3 particles with the Coulomb repulsion 1/r in a periodic 3D cell

3 identical classical particles lie in a periodic cell of volume 3, which is a 1 : 1 : √2 box. They and their images interact by v(r) = 1/r, in a uniform neutralizing background. Enclose e₀, the least value of the energy per particle e.

Bounds, including those on the frustration, are rounded outwards (lower ones down, upper ones up). Gaps come from the printed bounds.

The edges are 1.285, 1.285, 1.817, and the wave exp(2πik·x) with indices (n₁ n₂ n₃) has k² = q/3.302, where q = 2n₁² + 2n₂² + n₃². Take Ewald's split v = s + w with s = erfc(√π r)/r, and let a hat denote the Fourier transform. Then e = b + ½ Σ s(r) + ½ Σ m ŵ(k). The first sum is over a particle's partners and images, averaged over particles, and the second over k ≠ 0, with m = |Σ exp(2πik·x)|²/9. The constant is b = [−ŝ(0) − w(0)]/2 = −1.5. Both sums are nonnegative, and a particle's own images give 0.001999, so e₀ ≥ −1.4981.

A Bravais lattice fits if its reciprocal basis has integer indices with determinant ±3. The best found are:
basis | q | first three r (partners) | ½ Σ s | ½ Σ m ŵ | e, at most
(1 0 1) (0 1 1) (1 1 −1) | 3, 3, 5 | 0.857 (2), 1.133 (4), 1.285 (4) | 0.04822 | 0.04932 | −1.4024
(1 0 0) (0 1 1) (0 1 −2) | 2, 3, 6 | 0.742 (2), 1.049 (2), 1.285 (6) | 0.0965 | 0.1030 | −1.300
(1 0 0) (0 1 0) (0 0 3) | 2, 2, 9 | 0.606 (2), 1.211 (2), 1.285 (4) | 0.218 | 0.169 | −1.113
(0 0 1) (1 1 0) (1 −2 0) | 1, 4, 10 | 0.606 (2), 0.958 (4), 1.211 (2) | 0.2511 | 0.4214 | −0.827
None of 304 numerical descents beats the first.

Following Delsarte and Yudin, move a function g(x) = Σ g_k cos(2πk·x)/3 from the first sum to the second. Both stay nonnegative if g lies below s summed over images and g_k ≥ −ŵ(k), and the bound rises by [g₀ − g(0)]/2. Linear programs find g, and Taylor bounds on boxes prove the inequality. Gaps are relative to the 0.0976 between b and the upper bound. Unused waves have g_k = 0, so their ½ Σ m ŵ is dropped, which is listed for the best trial on the same scale. The relaxed (dual) optimum can give an unused wave an impossible m ≤ −0.002, and the first with k² < 5.5 is named.
q up to | waves | lower bound | gap | dropped | violated | seconds
1 | 2 | −1.4750 | 74% | 51% | m(1 0 0) = −0.33 | 0.3
2 | 6 | −1.4671 | 66% | 51% | m(1 1 2) = −0.33 | 0.2
4 | 20 | −1.4343 | 33% | 3.2% | m(1 1 2) = −0.33 | 0.1
8 | 48 | −1.4243 | 22% | under 0.1% | m(0 0 3) = −0.098 | 0.2
12 | 98 | −1.4241 | 22% | under 0.1% | – | 0.2
16 | 128 | no gain | – | under 0.1% | – | 0.1
So −1.4241 ≤ e₀ ≤ −1.4024.

Some waves of the best certificate, with m averaged over those related by symmetry (uncertified; 0 means zero within the solvers' tolerance):
indices | number | q | k | ŵ | ŵ + g_k | m, relaxed | m, trial
(0 0 1) | 2 | 1 | 0.550 | 0.406 | 0.401 | 0 | 0
(1 0 0) | 4 | 2 | 0.778 | 0.0784 | 0.0546 | 0 | 0
(1 0 1) | 8 | 3 | 0.953 | 0.0202 | 0 | 0.33 | 0.50
(0 0 2) | 2 | 4 | 1.101 | 0.00584 | 0 | 0.47 | 0
(1 1 0) | 4 | 4 | 1.101 | 0.00584 | 0 | 0.53 | 0.50
(1 1 1) | 8 | 5 | 1.231 | 0.00181 | 0 | 0.47 | 0.25
(1 0 2) | 8 | 6 | 1.348 | 0.000581 | 0 | 0.53 | 0.50
(1 1 2) | 8 | 8 | 1.557 | 6.50×10⁻⁵ | 0.0029 | 0 | 0.25
(2 0 0) | 4 | 8 | 1.557 | 6.50×10⁻⁵ | 0 | 0.53 | 0
Over all waves, and from unrounded values, the trial's ½ Σ (ŵ + g_k) m is 16% of the gap, with 14% from (1 1 2), and its pairs' s − g is the rest.

The infinite bcc crystal has e = −1.4442. This cell provably frustrates it, by between 0.020 and 0.042 per particle.